Two-electron density-matrix bounds for HCO⁻, (12e, 9o)

The model geometry is Cs, with these bond lengths in Å: C–O 1.22; C–H 1.32. Angle: H–C–O 109°. H is the Coulomb Hamiltonian of 12 electrons in the 9 natural orbitals of a ¹A′ CASSCF/cc-pVTZ solution, with 2 inner orbitals (2 a′) kept full. This finite model is defined by its integrals in double precision, and its lower bounds say nothing about the continuum.

Orbitals (Cs labels; main atomic weights; outer means beyond the valence shells):
1 (a′): σ(C–O); O 2s 71%, C 2s 19%
2 (a′): σ(C–H); H 1s 55%, C 2p 39%
3 (a′): on C; C 2s 50%, C 2p 32%
4 (a′): σ(C–O); O 2p 63%, C 2p 31%
5 (a′): O 2p
6 (a″): π(C–O); O 2p 72%, C 2p 28%
7 (a″): π*(C–O); C 2p 63%, O 2p 26%, non-valence 11%
8 (a′): partly outer
9 (a′): σ*(C–O); C 2p 39%, O 2p 20%, C 2s 15%, non-valence 13%

The determinant Φ with occupations |222222000⟩ lies at −113.2450 hartree. E is H's lowest singlet eigenvalue, in millihartree (mEh) from there, and −E will be called the correlation energy. How closely does each positivity condition bound E, and what does it forbid?

Energy bounds are rounded outwards (lower ones down, upper ones up). The gaps and percentages that follow come from the printed numbers, and are rounded down where marked ≥.

⟨H⟩ is linear in the one- and two-electron density matrices (the moments), so its minimum under conditions that every state obeys is a lower bound, here certified in interval arithmetic. The minimizing moments are called the optimum. With annihilators a, occupations n = a†a and their total N, ⟨B†B⟩ ≥ 0 for any linear combination B of monomials aa (D), a†a† (Q) or a†a (G). For aaa (T1) or a†aa (T2), the three-electron terms cancel in ⟨B†B + BB†⟩ ≥ 0. The moments are spin-invariant, and obey the sum rules ⟨X(N − 12)⟩ = ⟨XS_z⟩ = 0 for X = 1 or a†a. So the 12 electrons form 21 singlet and 45 triplet pairs, and the 6 holes 6 and 9. The 990 distinct moments fill blocks of these sizes.
operators | A′ | A″
D, Q, spin 0 | 31 | 14
D, Q, spin 1 | 22 | 14
G, spin 0 | 53 | 28
G, spin 1 | 53 | 28
T1, spin 1/2 | 140 | 100
T1, spin 3/2 | 42 | 42
T2, spin 1/2 | 427 | 302
T2, spin 3/2 | 182 | 142

H couples Φ by V = 177 mEh to a function with occupations |222220200⟩ that lies Δ = 1083 above it, so those two alone reach about Δ/2 − √(V² + Δ²/4) = −28. Full CI (1,316 ¹A′ functions) gives a state Ψ with the leading weights |222222000⟩ 0.951, |222220200⟩ 0.013, |222211110⟩ 0.0091, |222121101⟩ 0.0083, |222112011⟩ 0.0045, |222202020⟩ 0.0041 and occupations 1.998, 1.997, 1.996, 1.979, 1.975, 1.953, 0.051, 0.027, 0.023. Ψ proves E ≤ −117.295 and is numerically exact, so a lower bound's gap to that is its own slack. Among cheaper upper bounds, CISD (106 functions) gives −110.9, CISDT (396 functions) gives −112.2 and CISDTQ (891 functions) gives −117.135.

In the ladder, Pauli caps each spin orbital at one electron. An eigenvalue is the least value of a condition's mean square over B with coefficients of norm 1, and the last column has those below −10⁻⁵ of the next two conditions, at each optimum.
conditions | E ≥ | gap | gap over −E | seconds | eigenvalues
D | −12869 | 12751.705 | 10871% | 0.4 | Q −4.8, G −29
D+Pauli | −9743 | 9625.705 | 8206% | 0.4 | Q −1.0, G −8.4
DQ | −672 | 554.705 | 473% | 0.4 | G −1.0, T1 −0.22
DG | −148.1 | 30.805 | 26% | 0.6 | Q −0.051, T1 −0.037
DQG | −125.33 | 8.035 | 6.9% | 0.7 | T1 −0.0027, T2 −0.0047
DQG+T1 | −123.56 | 6.265 | 5.3% | 1.6 | T2 −0.0029
DQG+T2 | −117.718 | 0.423 | 0.36% | 13 | –
DQG+T1+T2 | −117.718 | 0.423 | 0.36% | 14 | –

D alone lets orbital 1 [σ(C–O)] hold 4.74 electrons, and Pauli closes 25% of the D gap.

The D+Pauli optimum violates Q, for example on orbitals 2 [σ(C–H)] and 3 [on C]. For B = a†₂↑a†₃↑, B†B = (1−n₂↑)(1−n₃↑) = 1 − n₂↑ − n₃↑ + n₂↑n₃↑ has the rounded mean 0.000 in Ψ, but −0.932 in that optimum. In all, Q closes 94% of the D+Pauli gap. Imposing this inequality alone gives E ≥ −9354, or 4.3% of the gain from Q. All of Q on these 2 orbitals gives E ≥ −9047, or 7.7% of that gain.

The DQ optimum violates G, for example on orbitals 4 [σ(C–O)], 6 [π(C–O)], 7 [π*(C–O)] and 9 [σ*(C–O)]. Take B₁ = a†₇↑a₆↑, B₂ = a†₆↓a₇↓ and B₃ = a†₄↑a₉↑.
rounded mean of | Ψ | DQ
B₁†B₁ = n₆↑(1−n₇↑) = n₆↑ − n₆↑n₇↑ | 0.974 | 0.890
B₂†B₂ = (1−n₆↓)n₇↓ = n₇↓ − n₆↓n₇↓ | 0.023 | 0.100
B₃†B₃ = (1−n₄↑)n₉↑ = n₉↑ − n₄↑n₉↑ | 0.010 | 0.097
B₁†B₂ = a†₆↑a₇↑a†₆↓a₇↓ = a†₆↑a†₆↓a₇↓a₇↑ | −0.116 | −0.303
B₁†B₃ = a†₆↑a₇↑a†₄↑a₉↑ = −a†₄↑a†₆↑a₉↑a₇↑ | 0.038 | 0.295
B₂†B₃ = a†₇↓a₆↓a†₄↑a₉↑ = −a†₄↑a†₇↓a₉↑a₆↓ | −0.010 | 0.000
For B = B₁ + 2B₂ − 2B₃, the last column gives ⟨B†B⟩ = 0.890 + 4×0.100 + 4×0.097 − 4×0.303 − 4×0.295 − 8×0.000 = −0.714, against 0.570 in Ψ. In all, G closes 99% of the DQ gap. Imposing this 3×3 block alone gives E ≥ −642, or 5.5% of the gain from G. All of G on these 4 orbitals gives E ≥ −489, or 33% of that gain.

The DG optimum violates Q, for example on orbitals 1 [σ(C–O)], 6 [π(C–O)] and 7 [π*(C–O)]. Take B₁ = a†₇↑a†₇↓, B₂ = a†₆↑a†₆↓ and B₃ = a†₁↑a†₁↓.
rounded mean of | Ψ | DG
B₁†B₁ = (1−n₇↑)(1−n₇↓) = 1 − n₇↑ − n₇↓ + n₇↑n₇↓ | 0.965 | 0.950
B₂†B₂ = (1−n₆↑)(1−n₆↓) = 1 − n₆↑ − n₆↓ + n₆↑n₆↓ | 0.014 | 0.017
B₃†B₃ = (1−n₁↑)(1−n₁↓) = 1 − n₁↑ − n₁↓ + n₁↑n₁↓ | 0.000 | 0.002
B₁†B₂ = a₇↓a₇↑a†₆↑a†₆↓ = a†₆↑a†₆↓a₇↓a₇↑ | −0.116 | −0.140
B₁†B₃ = a₇↓a₇↑a†₁↑a†₁↓ = a†₁↑a†₁↓a₇↓a₇↑ | −0.017 | −0.071
B₂†B₃ = a₆↓a₆↑a†₁↑a†₁↓ = a†₁↑a†₁↓a₆↓a₆↑ | 0.002 | 0.000
For B = B₁ + 4B₂ + 4B₃, the last column gives ⟨B†B⟩ = 0.950 + 16×0.017 + 16×0.002 − 8×0.140 − 8×0.071 + 32×0.000 = −0.434, against 0.189 in Ψ. In all, Q closes 74% of the DG gap. Imposing this 3×3 block alone gives E ≥ −146.5, or 7.0% of the gain from Q. All of Q on these 3 orbitals gives E ≥ −145.7, or 11% of that gain.

The DQG optimum violates T1, for example on orbitals 2 [σ(C–H)], 5 [O 2p] and 8 [partly outer]. Take B₁ = a₈↑a₂↓a₂↑ and B₂ = a₈↑a₅↓a₅↑ (braces are anticommutators).
rounded mean of | Ψ | DQG
{B₁†, B₁} = n₂↑n₂↓n₈↑ + (1−n₂↑)(1−n₂↓)(1−n₈↑) = 1 − n₂↑ − n₂↓ − n₈↑ + n₂↑n₂↓ + n₂↑n₈↑ + n₂↓n₈↑ | 0.0122 | 0.0108
{B₂†, B₂} = n₅↑n₅↓n₈↑ + (1−n₅↑)(1−n₅↓)(1−n₈↑) | 0.0019 | 0.0003
{B₁†, B₂} = [n₈↑ + (1−n₈↑)]a†₂↑a†₂↓a₅↓a₅↑ = a†₂↑a†₂↓a₅↓a₅↑ | 0.0021 | 0.0030
In the last column the cross term's size exceeds the Cauchy–Schwarz limit √(0.0108×0.0003) = 0.0018. For B = B₁ − 3B₂, ⟨B†B + BB†⟩ = 0.0108 + 9×0.0003 − 6×0.0030 = −0.0045, against 0.0167 in Ψ. In all, T1 closes 22% of the DQG gap. Imposing this 2×2 block alone gives E ≥ −125.31, or 1.1% of the gain from T1. All of T1 on these 3 orbitals gives E ≥ −125.28, or 2.8% of that gain.

The DQG optimum violates T2, for example on orbitals 5 [O 2p], 6 [π(C–O)], 7 [π*(C–O)] and 8 [partly outer]. Take B₁ = a†₅↓a₈↑a₆↑ and B₂ = a†₈↓a₈↑a₇↑.
rounded mean of | Ψ | DQG
{B₁†, B₁} = (1−n₅↓)n₆↑n₈↑ + n₅↓(1−n₆↑)(1−n₈↑) = n₅↓ − n₅↓n₆↑ − n₅↓n₈↑ + n₆↑n₈↑ | 0.0226 | 0.0257
{B₂†, B₂} = n₇↑n₈↑(1−n₈↓) + (1−n₇↑)(1−n₈↑)n₈↓ | 0.0060 | 0.0037
{B₁†, B₂} = [n₈↑ + (1−n₈↑)]a†₆↑a†₈↓a₇↑a₅↓ = a†₆↑a†₈↓a₇↑a₅↓ | 0.0102 | 0.0112
In the last column the cross term's size exceeds the Cauchy–Schwarz limit √(0.0257×0.0037) = 0.0098. For B = B₁ − 2B₂, ⟨B†B + BB†⟩ = 0.0257 + 4×0.0037 − 4×0.0112 = −0.0043, against 0.0058 in Ψ. In all, T2 closes 95% of the DQG gap. Imposing this 2×2 block alone gives E ≥ −125.26, or 0.9% of the gain from T2. All of T2 on these 4 orbitals gives E ≥ −125.07, or 3.4% of that gain.

The DQG+T1 optimum violates T2, for example on orbitals 3 [on C] and 5 [O 2p]. For B = a†₃↓a₅↑a₃↑, {B†, B} = n₃↑(1−n₃↓)n₅↑ + (1−n₃↑)n₃↓(1−n₅↑) = n₃↓ − n₃↑n₃↓ + n₃↑n₅↑ − n₃↓n₅↑ has the mean 0.0002 in Ψ, but −0.0004 in that optimum. In all, T2 closes 93% of the DQG+T1 gap. Imposing this inequality alone gives E ≥ −123.52, or 0.7% of the gain from T2. All of T2 on these 2 orbitals gives E ≥ −123.52, or 0.7% of that gain.

The optima's moments, here and above, are uncertified. In this selection, n with no arrow counts both spins, and S is an orbital's spin.
rounded mean of | Ψ | DQG+T1+T2 | DQG+T1 | DQG | DQ
n₁ | 1.998 | 1.998 | 1.998 | 1.998 | 1.997
n₂ | 1.997 | 1.997 | 1.995 | 1.994 | 1.992
n₃ | 1.996 | 1.996 | 1.995 | 1.994 | 1.976
n₄ | 1.979 | 1.978 | 1.977 | 1.976 | 1.805
n₅ | 1.975 | 1.975 | 1.973 | 1.972 | 1.795
n₆ | 1.953 | 1.952 | 1.950 | 1.949 | 1.799
n₇ | 0.051 | 0.052 | 0.060 | 0.063 | 0.220
n₈ | 0.027 | 0.027 | 0.029 | 0.028 | 0.209
n₉ | 0.023 | 0.023 | 0.025 | 0.026 | 0.207
a†₇↑a†₇↓a₆↓a₆↑ | −0.116 | −0.116 | −0.122 | −0.124 | −0.303
a†₈↑a†₈↓a₅↓a₅↑ | −0.065 | −0.066 | −0.069 | −0.069 | −0.287
a†₉↑a†₉↓a₄↓a₄↑ | −0.059 | −0.060 | −0.064 | −0.065 | −0.284
S₆·S₇ | −0.012 | −0.012 | −0.012 | −0.012 | −0.001
S₅·S₈ | −0.010 | −0.010 | −0.010 | −0.010 | −0.009

So −117.718 ≤ E ≤ −117.295. CISD provably holds at least 110.9/125.33 ≥ 88.4% of the correlation energy by DQG, and 110.9/117.718 ≥ 94.2% by DQG+T1+T2.